Charge transfer with three strictly correlated electrons on 7 sites of a simple cubic lattice

A finite lattice model has three electrons, at most one per site. The sites are A (2,1,0), B (2,0,1), C (1,2,1), D (2,2,1), E (0,2,2), F (1,2,2), G (2,2,2). The Coulomb pair energy 60/r is rounded to w = 60, 42, 35, 30, 27, 24, 20 at squared distances r² = 1, 2, 3, 4, 5, 6, 9. For 0 ≤ x ≤ 0.7 the mean occupations are ρ = A 0.2 + x, B 0.4, C 0.4, D 0.7 − x, E 0.9 − x, F 0.4, G x. A plan is a mixture of configurations (lists of occupied sites) with these means, and V(x) is the least mean repulsion of any plan.

The pair energies are
   B  C  D  E  F  G
A 42 35 42 20 24 27
B    27 30 20 24 27
C       60 42 60 42
D          27 42 60
E             60 30
F                60

Lower bounds. For a potential u on the sites, let c be the least of repulsion minus summed u over the 35 configurations. Averaging over a plan gives V(x) ≥ c + Σ u_i ρ_i(x), a line of slope u_A + u_G − u_D − u_E. Each u below is optimal at the stated x, and a configuration that attains c is in brackets.
1. At x = 0, u = (8, 0, 52, 40, 33, 52, 25) has c = 97 − 93 = 4 (ACE) and Σuρ = 100.9 − 40x, so V ≥ 104.9 − 40x.
2. At x = 0.7, u = (8, 0, 29, 14, 2, 36, 21) has c = 90 − 44 = 46 (ABF) and Σuρ = 39.2 + 13x, so V ≥ 85.2 + 13x.
3. Lines 1 and 2 cross at x ≈ 0.37, where u = (8, 0, 45, 30, 18, 40, 25) has c = 97 − 71 = 26 (ACE) and Σuρ = 72.8 − 15x, so V ≥ 98.8 − 15x.
4. Lines 1 and 3 cross at x ≈ 0.24, where u = (12, 0, 49, 41, 33, 52, 29) has c = 97 − 94 = 3 (ACE) and Σuρ = 101.2 − 33x, so V ≥ 104.2 − 33x.
5. Lines 2 and 3 cross at x ≈ 0.49, where u = (8, 0, 29, 14, 2, 24, 9) has c = 90 − 32 = 58 (ABF) and Σuρ = 34.4 + x, so V ≥ 92.4 + x.

Upper bounds. At both ends, and wherever the highest line changes, a plan attains it:
x = 0: 0.3 DEF + 0.2 ACE + 0.2 BDE + 0.1 BCE + 0.1 BDF + 0.1 CDE costs 0.3·129 + 0.2·97 + 0.2·77 + 0.1·89 + 0.1·96 + 0.1·129 = 104.9.
Lines 1 and 4, x = 0.7/7 = 0.1: 0.3 ACE + 0.2 BDE + 0.2 BDF + 0.2 DEF + 0.1 CEG costs 0.3·97 + 0.2·77 + 0.2·96 + 0.2·129 + 0.1·114 = 100.9.
Lines 4 and 3, x = 5.4/18 = 0.3: 0.4 BDF + 0.3 ACE + 0.2 AEG + 0.1 CEG costs 0.4·96 + 0.3·97 + 0.2·77 + 0.1·114 = 94.3.
Lines 3 and 5, x = 6.4/16 = 0.4: 0.3 AEG + 0.3 BDF + 0.2 ACE + 0.1 ACG + 0.1 BCF costs 0.3·77 + 0.3·96 + 0.2·97 + 0.1·104 + 0.1·111 = 92.8.
Lines 5 and 2, x = 7.2/12 = 0.6: 0.3 ACG + 0.3 AEG + 0.2 ABF + 0.1 BCF + 0.1 BDF costs 0.3·104 + 0.3·77 + 0.2·90 + 0.1·111 + 0.1·96 = 93.
x = 0.7: 0.3 ABF + 0.3 ACG + 0.2 AEG + 0.1 AFG + 0.1 BCG costs 0.3·90 + 0.3·104 + 0.2·77 + 0.1·111 + 0.1·96 = 94.3.
Mixing neighbouring plans attains it in between, so V is exact throughout. Its greatest sag below its end-to-end chord is 6.06, and relative to that the largest gap was 53% with 2 lines and 23% with 3 or 4.

At a kink two potentials are optimal, so their difference stops a combination of counts n from fluctuating:
x | slope | in every optimal plan
0.1 | −40 → −33 | 4n(AG) + n(D) − 3n(C) = 1, and also n(CD) = 1
0.3 | −33 → −15 | 4n(B) − 7n(D) − 8n(F) − 11n(E) = −11, and also n(BE) = 1
0.4 | −15 → 1 | n(AB) = 1
0.6 | 1 → 13 | n(FG) = 1
For any bias b between −33 and −15, V(x) − bx is least at x = 0.3.